Bounds from the relative motion of a pair: 6 electrons (3 up, 3 down) in a 3D trap at coupling 3

In the 3D continuum and in oscillator units, 6 electrons (3 up, 3 down) have H = Σ (pᵢ² + rᵢ²)/2 + Σ 3/rᵢⱼ, with 15 pairs. Bound the lowest energy E.

Final and intermediate bounds are rounded outwards (lower ones down, upper ones up), with their coefficients rounded in the safe direction. Gaps come from the printed bounds.

1. Hall and Post's identity. Σ pᵢ² = ((Σ pᵢ)² + Σ (pᵢ − pⱼ)²)/6, and the same holds for positions. So H is the centre of mass, at 3/2, plus 1/3 of a sum over pairs of h = −∇² + r²/4 + 9/r. Total spin at least 0 makes at least 3·6·4/8 = 9 of the 15 pairs triplets on average, and those are odd in r. Odd levels lie higher, so that least number is the worst case.

2. The pair. If φu > 0 and Q = r(h − ε)(φu)/φ ≥ 0, then h ≥ ε at that angular momentum, by Barta's inequality. The polynomial u is the series solution of Q = 0, cut off and rounded down.
Even pairs are lowest at ℓ = 0.
ε = 5.6, φ = exp(−0.115r²): Q = −ru″ − (2 − 0.46r²)u′ + (9 − 4.91r + 0.1971r³)u.
Then u = 1 + 4.5r gives Q ≥ 35.5r − 20.1r² + 0.197r³ + 0.886r⁴ ≥ r(r − 2.677)²(4.9406 + 0.886r), term by term.
ε = 5.86, φ = exp(−0.185r²): Q = −ru″ − (2 − 0.74r²)u′ + (9 − 4.75r + 0.1131r³)u.
Then u = 1 + 4.5r + 5.95r² gives Q ≥ 0.05r + 35.50r² − 19.35r³ + 0.5089r⁴ + 0.6729r⁵ ≥ r²(r − 2.855)²(4.3511 + 0.6729r), term by term.
ε = 5.99, φ = exp(−0.225r²): Q = −ru″ − (2 − 0.9r²)u′ + (9 − 4.64r + 0.0475r³)u.
Then u = 1 + 4.5r + 5.976r² + 3.079r³ gives Q ≥ 0.004r + 0.006r² + 10.786r³ − 5.7596r⁴ + 0.28386r⁵ + 0.14625r⁶ ≥ r³(r − 3.034)²(1.1713 + 0.14625r), term by term.
Odd pairs are lowest at ℓ = 1.
ε = 6.10, φ = r·exp(−0.18r²): Q = −ru″ − (4 − 0.72r²)u′ + (9 − 4.3r + 0.1204r³)u.
Then u = 1 + 2.2r gives Q ≥ 0.2 + 15.5r − 7.88r² + 0.120r³ + 0.264r⁴ ≥ r(r − 3.01)²(1.709 + 0.264r), term by term.
ε = 6.24, φ = r·exp(−0.21r²): Q = −ru″ − (4 − 0.84r²)u′ + (9 − 4.14r + 0.0736r³)u.
Then u = 1 + 2.25r + 1.61r² gives Q ≥ 0.01r + 7.065r² − 3.887r³ + 0.1656r⁴ + 0.1184r⁵ ≥ r²(r − 2.88)²(0.8475 + 0.1184r), term by term.
ε = 6.325, φ = r·exp(−0.24r²): Q = −ru″ − (4 − 0.96r²)u′ + (9 − 3.925r + 0.0196r³)u.
Then u = 1 + 2.25r + 1.63r² + 0.444r³ gives Q ≥ 0.025r + 0.00675r² + 0.7474r³ − 0.4199r⁴ + 0.03194r⁵ + 0.008702r⁶ ≥ r³(r − 2.97)²(0.08362 + 0.008702r), term by term.
The first polynomials give E ≥ 3/2 + 2·5.6 + 3·6.10 = 31, and the last E ≥ 3/2 + 2·5.99 + 3·6.325 ≥ 32.45.

3. A trial state. Fill the unit oscillator's orbitals, labelled by Cartesian quanta: (0,0,0) (1,0,0) (0,0,1) for spin up; (0,0,0) (1,0,0) (0,1,0) for spin down. The pair distribution follows from the form factors ⟨a|e^(ik·r)|b⟩, quoted without e^(−x/2), where x = k²/2. Each mode contributes the Laguerre polynomial Lₙ(y) on the diagonal, and the squared modulus (m!/n!)y^(n−m)[Lₘ^(n−m)(y)]² between m < n quanta, with y half the square of that component of k. The squared form factors between different orbitals average to x/3 for (0,0,0)(1,0,0), (0,0,0)(0,0,1), (0,0,0)(0,1,0); x²/15 for (1,0,0)(0,0,1), (1,0,0)(0,1,0).
Averaged over directions, the square of the diagonal form factors' sum is 36 − 16x + 28x²/15.
Exchange removes the sum of all squared moduli, 3 + 8x²/15 (spin up) and 3 + 8x²/15 (spin down).
Halving the rest, Σ⟨e^(ik·rᵢⱼ)⟩ = (15 − 8x + 0.4x²)e^(−x). By Fourier transformation, xʲe^(−x) adds to ⟨rˢ⟩ the Gaussian's value times (−s/2)(1 − s/2)…(j − 1 − s/2).
In Σ⟨1/rᵢⱼ⟩ the powers of x count as 1, 1/2, 3/4 times √(2/π), which gives (15 − 4 + 0.3)·√(2/π) ≤ 9.0161.
No particle can lose a quantum, so the centre of mass is in its ground state, and the relative motion has the oscillator energy 4 + 15/2 = 23/2, half of it kinetic.

4. The upper bound. Stretching only the relative coordinates by t gives ⟨H⟩ ≤ 3/2 + 23/(4t²) + 23t²/4 + 27.049/t. At t = 1.45, E ≤ 34.98.

Result: 32.45 ≤ E ≤ 34.98. Relative to the trial energy's rise above the free level, 34.98 − 13 = 21.98, the gaps are 18.1% (first polynomial) and 11.5% (last polynomial). The pair's numerical solution, which guided each ε, would raise 32.45 to 32.63 (uncertified).

Second case. 6 electrons (3 up, 3 down) have H = Σ (pᵢ² + rᵢ²)/2 + Σ 5/rᵢⱼ, with 15 pairs.

1. Hall and Post's identity. Σ pᵢ² = ((Σ pᵢ)² + Σ (pᵢ − pⱼ)²)/6, and the same holds for positions. So H is the centre of mass, at 3/2, plus 1/3 of a sum over pairs of h = −∇² + r²/4 + 15/r. Total spin at least 0 makes at least 3·6·4/8 = 9 of the 15 pairs triplets on average, and those are odd in r.

2. The pair.
Even pairs are lowest at ℓ = 0.
ε = 7.6, φ = exp(−0.1r²): Q = −ru″ − (2 − 0.4r²)u′ + (15 − 7r + 0.21r³)u.
Then u = 1 + 7.5r gives Q ≥ 105r − 49.5r² + 0.21r³ + 1.57r⁴ ≥ r(r − 3.20)²(10.25 + 1.57r), term by term.
ε = 7.92, φ = exp(−0.175r²): Q = −ru″ − (2 − 0.7r²)u′ + (15 − 6.87r + 0.1275r³)u.
Then u = 1 + 7.5r + 17.6r² + 18.1r³ gives Q ≥ 0.03r + 0.525r² + 175.3r³ − 85.39r⁴ + 2.244r⁵ + 2.307r⁶ ≥ r³(r − 3.204)²(17.027 + 2.307r), term by term.
ε = 8.04, φ = exp(−0.21r²): Q = −ru″ − (2 − 0.84r²)u′ + (15 − 6.78r + 0.0736r³)u.
Then u = 1 + 7.5r + 17.6r² + 18.2r³ + 9.16r⁴ gives Q ≥ 0.12r + 1.05r² + 0.1136r³ + 60.42r⁴ − 30.04r⁵ + 1.339r⁶ + 0.6741r⁷ ≥ r⁴(r − 3.25)²(5.720 + 0.6741r), term by term.
Odd pairs are lowest at ℓ = 1.
ε = 7.9, φ = r·exp(−0.115r²): Q = −ru″ − (4 − 0.46r²)u′ + (15 − 6.75r + 0.1971r³)u.
Then u = 1 + 3.7r gives Q ≥ 0.2 + 48.7r − 23.3r² + 0.197r³ + 0.729r⁴ ≥ r(r − 3.176)²(4.8276 + 0.729r), term by term.
ε = 8.13, φ = r·exp(−0.18r²): Q = −ru″ − (4 − 0.72r²)u′ + (15 − 6.33r + 0.1204r³)u.
Then u = 1 + 3.75r + 4.99r² gives Q ≥ 0.02r + 53.81r² − 24.29r³ + 0.4515r⁴ + 0.6007r⁵ ≥ r²(r − 3.43)²(4.572 + 0.6007r), term by term.
ε = 8.22, φ = r·exp(−0.2r²): Q = −ru″ − (4 − 0.8r²)u′ + (15 − 6.22r + 0.09r³)u.
Then u = 1 + 3.75r + 5.00r² + 3.03r³ gives Q ≥ 0.03r + 0.135r² + 22.44r³ − 11.24r⁴ + 0.45r⁵ + 0.2727r⁶ ≥ r³(r − 3.198)²(2.1941 + 0.2727r), term by term.
The first polynomials give E ≥ 3/2 + 2·7.6 + 3·7.9 = 40.4, and the last E ≥ 3/2 + 2·8.04 + 3·8.22 = 42.24.

3. A trial state. As in the last case.

4. The upper bound. Stretching only the relative coordinates by t gives ⟨H⟩ ≤ 3/2 + 23/(4t²) + 23t²/4 + 45.081/t. At t = 1.65, E ≤ 46.59.

Result: 42.24 ≤ E ≤ 46.59. Relative to the trial energy's rise above the free level, 46.59 − 13 = 33.59, the gaps are 18.4% (first polynomial) and 13.0% (last polynomial). The pair's numerical solution would raise 42.24 to 42.78 (uncertified).

Third case. 6 electrons (3 up, 3 down) have H = Σ (pᵢ² + rᵢ²)/2 + Σ 8/rᵢⱼ, with 15 pairs.

1. Hall and Post's identity. Σ pᵢ² = ((Σ pᵢ)² + Σ (pᵢ − pⱼ)²)/6, and the same holds for positions. So H is the centre of mass, at 3/2, plus 1/3 of a sum over pairs of h = −∇² + r²/4 + 24/r. Total spin at least 0 makes at least 3·6·4/8 = 9 of the 15 pairs triplets on average, and those are odd in r.

2. The pair.
Even pairs are lowest at ℓ = 0.
ε = 10.2, φ = exp(−0.08r²): Q = −ru″ − (2 − 0.32r²)u′ + (24 − 9.72r + 0.2244r³)u.
Then u = 1 + 12r gives Q ≥ 278.2r − 112.8r² + 0.2244r³ + 2.692r⁴ ≥ r(r − 3.710)²(20.199 + 2.692r), term by term.
ε = 10.4, φ = exp(−0.13r²): Q = −ru″ − (2 − 0.52r²)u′ + (24 − 9.62r + 0.1824r³)u.
Then u = 1 + 12r + 46r² + 82r³ gives Q ≥ 2.38r + 10.8r² + 1570r³ − 659r⁴ + 8.39r⁵ + 14.9r⁶ ≥ r³(r − 3.657)²(117.36 + 14.9r), term by term.
ε = 10.56, φ = exp(−0.17r²): Q = −ru″ − (2 − 0.68r²)u′ + (24 − 9.54r + 0.1344r³)u.
Then u = 1 + 12r + 46.4r² + 83.9r³ + 81.7r⁴ gives Q ≥ 0.06r + 0.48r² + 0.1824r³ + 1333r⁴ − 551.0r⁵ + 11.27r⁶ + 10.98r⁷ ≥ r⁴(r − 3.763)²(93.905 + 10.98r), term by term.
Odd pairs are lowest at ℓ = 1.
ε = 10.4, φ = r·exp(−0.095r²): Q = −ru″ − (4 − 0.38r²)u′ + (24 − 9.45r + 0.2139r³)u.
Then u = 1 + 6r gives Q ≥ 134r − 54.5r² + 0.213r³ + 1.28r⁴ ≥ r(r − 3.713)²(9.7182 + 1.28r), term by term.
ε = 10.6, φ = r·exp(−0.15r²): Q = −ru″ − (4 − 0.6r²)u′ + (24 − 9.1r + 0.16r³)u.
Then u = 1 + 6r + 13.4r² gives Q ≥ 0.9r + 270.6r² − 105.7r³ + 0.96r⁴ + 2.144r⁵ ≥ r²(r − 3.908)²(17.717 + 2.144r), term by term.
ε = 10.71, φ = r·exp(−0.175r²): Q = −ru″ − (4 − 0.7r²)u′ + (24 − 8.96r + 0.1275r³)u.
Then u = 1 + 6r + 13.50r² + 15.24r³ gives Q ≥ 0.04r + 0.12r² + 263.82r³ − 103.79r⁴ + 1.7212r⁵ + 1.9431r⁶ ≥ r³(r − 3.935)²(17.013 + 1.9431r), term by term.
The first polynomials give E ≥ 3/2 + 2·10.2 + 3·10.4 = 53.1, and the last E ≥ 3/2 + 2·10.56 + 3·10.71 = 54.75.

3. A trial state. As in the last case.

4. The upper bound. Stretching only the relative coordinates by t gives ⟨H⟩ ≤ 3/2 + 23/(4t²) + 23t²/4 + 72.129/t. At t = 1.9, E ≤ 61.82.

Result: 54.75 ≤ E ≤ 61.82. Relative to the trial energy's rise above the free level, 61.82 − 13 = 48.82, the gaps are 17.9% (first polynomial) and 14.5% (last polynomial). The pair's numerical solution would raise 54.75 to 55.90 (uncertified).